Ground-state energy of soft matter in 3 dimensions with the flat-topped repulsion exp(−(r/1.15)⁵)

Identical classical particles lie in 3 dimensions at mean density 1, with the pair energy v(r) = exp(−(r/1.15)⁵). They may coincide. Bound e₀, the infimum of the energy per particle e over all periodic configurations, with any cell and any number of particles in it.

Bounds are rounded outwards (lower ones down, upper ones up). Unless stated otherwise, gaps come from the printed bounds, and shares of the gap are rounded so that they add up.

Poisson summation gives, for any smooth and rapidly falling radial h,
e = [ĥ(0) − h(0)]/2 + ½ Σ n (v − h)(r) + ½ Σ m ĥ(k),
where n is the mean number of partners at distance r, m ≥ 0 is the Bragg intensity at |k| > 0 (1 for each reciprocal vector of a lattice), and transforms use exp(−2πik·x). The first term is Cohn and Kumar's bound if h ≤ v and ĥ ≥ 0. Numerically v̂(0) = 5.692, and v̂ dips to −0.26 at k = 0.79, so h = v isn't allowed. The bcc crystal has its first Bragg shell at 1.122, and putting that at the dip would take (1.122/0.79)³ = 2.9 particles per site.

The best trial crystal from a wider scan, and four of its rivals, with each pair on a site costing v(0) = 1. Both v and e use the unrounded r, and e covers all shells, with the tail bounded.
crystal | per site | first three r (n) on other sites | v(r) | e, at most
fcc | 3 | 1.619 (36), 2.289 (18), 2.804 (72) | 0.00397, <10⁻¹², <10⁻¹² | 1.0716
ideal hcp | 3 | 1.619 (36), 2.289 (18), 2.644 (6) | 0.00397, <10⁻¹², <10⁻¹² | 1.0716
bcc | 3 | 1.574 (24), 1.817 (18), 2.57 (36) | 0.00824, 5.28×10⁻⁵, <10⁻¹² | 1.100
fcc | 2 | 1.414 (24), 2 (12), 2.449 (48) | 0.0601, 1.23×10⁻⁷, <10⁻¹² | 1.221
ideal hcp | 2 | 1.414 (24), 2 (12), 2.309 (4) | 0.0601, 1.23×10⁻⁷, <10⁻¹² | 1.221
Thick alternating slabs of two crystals do better: fcc with 3 per site (volume 0.91 per particle, e ≤ 1.1599) and fcc with 2 per site (volume 1.21 per particle, e ≤ 0.7518). The lever rule gives them 7/10 and 3/10 of the particles, so e₀ ≤ 1.0375.

A certificate of degree 3. With x = 0.5πr² and y = πk²/0.5, the transform takes x, x², x³ times e⁻ˣ to 1.5 − y, 3.75 − 5y + y², 13.125 − 26.25y + 10.5y² − y³ times 0.5^(−3/2) e⁻ʸ. So
h = (0.997 + 0.142x + 0.073x² − 0.0385x³) e⁻ˣ has
ĥ = 0.5^(−3/2) (0.9784375 + 0.503625y − 0.33125y² + 0.0385y³) e⁻ʸ.
Interval arithmetic proves h ≤ v and ĥ ≥ 0. It's nearly tight at r = 0 (v = 1.000, h = 0.9970), r = 1.55 (v = 0.01170, h = 0.01156) and k = 0.87 (ĥ = 0.00055). With ĥ(0) = 2.7674 it gives e₀ ≥ 0.88.

Higher degrees, verified in the same way, with the best of five widths. Gaps are relative to the upper bound. The shells (uncertified) are the first with a weight over 0.001 in the relaxed optimum, the cheapest n, m ≥ 0 that obey Poisson's formula to that degree. No configuration need have them.
degree | x/πr² | r (n) | k (m) | lower bound | gap | seconds (for that width)
3 | 0.5 | 0 (1.38), 1.551 (35.5) | 0.872 (15.1) | 0.893 | 14% | 0.02
7 | 0.5 | 0 (1.49), 1.551 (33.7), 2.607 (85.6) | 0.844 (13.6), 1.424 (35.7) | 0.9409 | 9.3% | 0.03
15 | 0.5 | 0 (1.5), 1.55 (33.6), 2.544 (63.6) | 0.841 (13.4), 1.38 (25.4) | 0.9461 | 8.8% | 0.06
27 | 0.8 | 0 (1.5), 1.551 (33.5), 2.54 (62.3) | 0.841 (13.4), 1.378 (24.9) | 0.9463 | 8.8% | 0.1
41 | 0.8 | 0 (1.5), 1.551 (33.5), 2.54 (62.2) | 0.841 (13.4), 1.378 (24.9) | 0.9463 | 8.8% | 0.2
So 0.9463 ≤ e₀ ≤ 1.0375.

The gap, from unrounded values, shell by shell in the best trial state (within a slab, m is multiplied by its density):
crystal, per site | shell | n or m | share of gap
fcc, 3 | r = 0 | 2 | under 0.1%
fcc, 3 | r = 1.569 | 36 | 2.3%
fcc, 3 | k = 0.781 | 8.79 | 25.8%
fcc, 3 | k = 0.901 | 6.59 | 8.7%
fcc, 2 | r = 0 | 1 | under 0.1%
fcc, 2 | r = 1.507 | 24 | 5.0%
fcc, 2 | k = 0.813 | 6.61 | 1.5%
fcc, 2 | k = 0.938 | 4.96 | 5.4%
The density difference between the slabs, which is intensity near k = 0, supplies 27.3%. Farther shells supply 24.0%.

The last h also proves e₀ ≥ 1.4463ρ − 0.5 at every density ρ. If no two particles are closer than r₀, h ≤ v is only needed beyond it, and degree 41 gives e ≥ 0.9571 for r₀ = 0.1, e ≥ 0.9917 for r₀ = 0.2 and e ≥ 1.0592 for r₀ = 0.3. So no configuration that keeps all particles 0.3 apart can reach e₀.